Ground-state positivity for five Pauli strings on three qubits

Each site has a spin ½ with Pauli matrices X, Y, Z, and a string is a product of these. Without a trial state, bound ⟨O⟩ from below in every ground state, for
  (a) H = −2Z₂ + 2Y₁Z₂ + 3X₁X₃ − Z₁X₃ − 3Y₂Z₃
    O = −X₁X₃
  (b) H = −Z₂ − Y₁Z₂ + 3X₁X₃ + Z₁X₃ + 3Y₂Z₃
    O = −Y₂Z₃
  (c) H = Z₂ − Y₁Z₂ − X₁X₃ + Z₁X₃ − Y₂Z₃
    O = −Z₁X₃
  (d) H = 2Z₂ − 3Y₁Z₂ − 2X₁X₃ − 2Z₁X₃ + 3Y₂Z₃
    O = X₁X₃

Lower bounds are rounded down. Percentages come from the rounded numbers as printed.

(a) No operator A can lower a ground state's energy E₀, so ⟨A†[H, A]⟩ = ⟨A†(H − E₀)A⟩ ≥ 0. Write Re for the Hermitian part. Squares have nonnegative means in any state. A commutator with H has mean 0 in any eigenstate. Take
  A₁ = 5Y₁ − 3iZ₁X₃ − iX₁X₃
    [H, A₁] = −4Z₁Z₂X₃ + 12X₁Z₂X₃ + 30iZ₁X₃ − 20Y₁ + 10iX₁X₃ − 18Z₁Y₂Y₃ − 6X₁Y₂Y₃
    Re(A₁†[H, A₁]) = −200 − 40Y₁Z₂ − 210X₁X₃ + 70Z₁X₃ + 60Y₂Z₃
  A₂ = 9Z₁ + 5iY₁X₃ − 4iX₁Z₂ − 2X₃ − 5Z₁Y₂Z₃
    A₂†A₂ = 151 + 90X₁X₃ + 72Y₁Z₂ − 36Z₁X₃ − 90Y₂Z₃
  i[H, Z₁Z₂X₃]/2 = −2X₁X₃ + 3Y₁Z₂, whose mean is 0
  i[H, Y₁]/2 = −3Z₁X₃ − X₁X₃, whose mean is 0
Let W = 3Re(A₁†[H, A₁]) + 2A₂†A₂ − 8(i[H, Z₁Z₂X₃]/2) + 46(i[H, Y₁]/2), and compare it with O term by term:
operator | coefficient in W | in 480·O
X₁X₃ | 3·(−210) + 2·90 − 8·(−2) + 46·(−1) = −480 | −480
Y₁Z₂ | 3·(−40) + 2·72 − 8·3 = 0 | 0
Z₁X₃ | 3·70 + 2·(−36) + 46·(−3) = 0 | 0
Y₂Z₃ | 3·60 + 2·(−90) = 0 | 0
1 | 3·(−200) + 2·151 = −298 | 0
So 480·O = W + 298. As ⟨W⟩ ≥ 0, ⟨O⟩ ≥ 149/240 ≥ 0.6208.

Numerically (uncertified) the least mean is 0.711, of which the bound proves 87%.

(b) Take
  A₁ = 4Y₃ + 3iY₂X₃ − 2iX₁Z₃ − 2iZ₁Z₃
    [H, A₁] = −6X₂X₃ − 4X₁Z₂Z₃ + 4Z₁Z₂Z₃ − 6Y₁X₂X₃ + 24iX₁Z₃ − 34Y₃ + 8iZ₁Z₃ − 24iY₂X₃
    Re(A₁†[H, A₁]) = −272 + 18Z₂ + 34Y₁Z₂ − 164X₁X₃ − 100Z₁X₃ − 198Y₂Z₃ + 12X₁X₂Y₃ + 12Z₁X₂Y₃
  A₂ = 3Z₁Z₂X₃ + iX₁Z₂X₃ + 2iY₁
    [H, A₂] = −14Z₁X₃ + (4 − 6i)X₁X₃ + (−2 − 18i)Y₁Z₂
    Re(A₂†[H, A₂]) = −84Z₂ + 32Y₁Z₂ − 82X₁X₃ − 10Z₁X₃
  i[H, X₂Z₃]/2 = Y₂Z₃ + Y₁Y₂Z₃ + 3X₁X₂Y₃ + Z₁X₂Y₃ + 3Z₂, whose mean is 0
  i[H, Y₁X₂Z₃]/2 = Y₁Y₂Z₃ + Y₂Z₃ + 3Y₁Z₂, whose mean is 0
  i[H, X₁Y₂Y₃]/2 = −X₁X₂Y₃ − 3Y₂Z₃ + 3X₁X₃, whose mean is 0
  i[H, Z₁Y₂Y₃]/2 = −Z₁X₂Y₃ − Y₂Z₃ + 3Z₁X₃, whose mean is 0
Let W = Re(A₁†[H, A₁]) + Re(A₂†[H, A₂]) + 22(i[H, X₂Z₃]/2) − 22(i[H, Y₁X₂Z₃]/2) + 82(i[H, X₁Y₂Y₃]/2) + 36(i[H, Z₁Y₂Y₃]/2):
operator | in W | in 480·O
Y₂Z₃ | −198 + 22 − 22 + 82·(−3) + 36·(−1) = −480 | −480
Z₂ | 18 − 84 + 22·3 = 0 | 0
Y₁Z₂ | 34 + 32 − 22·3 = 0 | 0
X₁X₃ | −164 − 82 + 82·3 = 0 | 0
Z₁X₃ | −100 − 10 + 36·3 = −2 | 0
X₁X₂Y₃ | 12 + 22·3 + 82·(−1) = −4 | 0
Z₁X₂Y₃ | 12 + 22 + 36·(−1) = −2 | 0
Y₁Y₂Z₃ | 22 − 22 = 0 | 0
1 | −272 | 0
So 480·O = W + 272 + 2Z₁X₃ + 4X₁X₂Y₃ + 2Z₁X₂Y₃. As ⟨W⟩ ≥ 0 and no string's mean exceeds 1 in size, ⟨O⟩ ≥ (272 − 2 − 4 − 2)/480 = 0.55.

Numerically the least mean is 0.571, of which the bound proves 96%.

(c) Take
  A₁ = 2Y₁ + iX₁X₃ + iZ₁X₃
    [H, A₁] = 2X₁Z₂X₃ − 2Z₁Z₂X₃ − 4iZ₁X₃ − 4Y₁ − 4iX₁X₃ + 2X₁Y₂Y₃ + 2Z₁Y₂Y₃
    Re(A₁†[H, A₁]) = −16 + 4Y₁Z₂ + 12X₁X₃ − 12Z₁X₃ + 4Y₂Z₃
  A₂ = 2Y₁ + iX₁X₃ − Z₂ + iZ₁X₃ − Y₁Y₂Z₃
    A₂†A₂ = 8 + 4Z₁X₃ − 4Y₁Z₂ − 4X₁X₃ − 4Y₂Z₃
  i[H, Y₁]/2 = Z₁X₃ + X₁X₃, whose mean is 0
Let W = Re(A₁†[H, A₁]) + A₂†A₂ − 8(i[H, Y₁]/2):
operator | in W | in 16·O
Z₁X₃ | −12 + 4 − 8 = −16 | −16
Y₁Z₂ | 4 − 4 = 0 | 0
X₁X₃ | 12 − 4 − 8 = 0 | 0
Y₂Z₃ | 4 − 4 = 0 | 0
1 | −16 + 8 = −8 | 0
So 16·O = W + 8. Thus ⟨O⟩ ≥ 1/2 = 0.5.

Numerically the least mean is 0.542, of which the bound proves 92%.

(d) Take
  A₁ = 3Z₁ − iY₁X₃ + 2iX₁Z₂
    [H, A₁] = 8Y₁Z₂X₃ + 4X₁ − 18iX₁Z₂ − 16Z₁ + 12iY₁X₃ + 6Y₁Y₂Y₃ − 12X₁X₂Z₃
    Re(A₁†[H, A₁]) = −96 + 86Y₁Z₂ + 52X₁X₃ + 20Z₁X₃ − 30Y₂Z₃
  A₂ = 8Y₁ + 3iZ₁X₃ − 5Z₂ − 3iX₁X₃ + 5Y₁Y₂Z₃
    A₂†A₂ = 132 − 48X₁X₃ − 80Y₁Z₂ − 48Z₁X₃ + 80Y₂Z₃
  i[H, Z₁Z₂X₃]/2 = 3X₁X₃ − 2Y₁Z₂, whose mean is 0
  i[H, Y₁]/2 = 2Z₁X₃ − 2X₁X₃, whose mean is 0
Let W = 8Re(A₁†[H, A₁]) + 3A₂†A₂ + 224(i[H, Z₁Z₂X₃]/2) − 8(i[H, Y₁]/2):
operator | in W | in 960·O
X₁X₃ | 8·52 + 3·(−48) + 224·3 − 8·(−2) = 960 | 960
Y₁Z₂ | 8·86 + 3·(−80) + 224·(−2) = 0 | 0
Z₁X₃ | 8·20 + 3·(−48) − 8·2 = 0 | 0
Y₂Z₃ | 8·(−30) + 3·80 = 0 | 0
1 | 8·(−96) + 3·132 = −372 | 0
So 960·O = W + 372. Thus ⟨O⟩ ≥ 0.3875.

Numerically the least mean is 0.436, of which the bound proves 89%.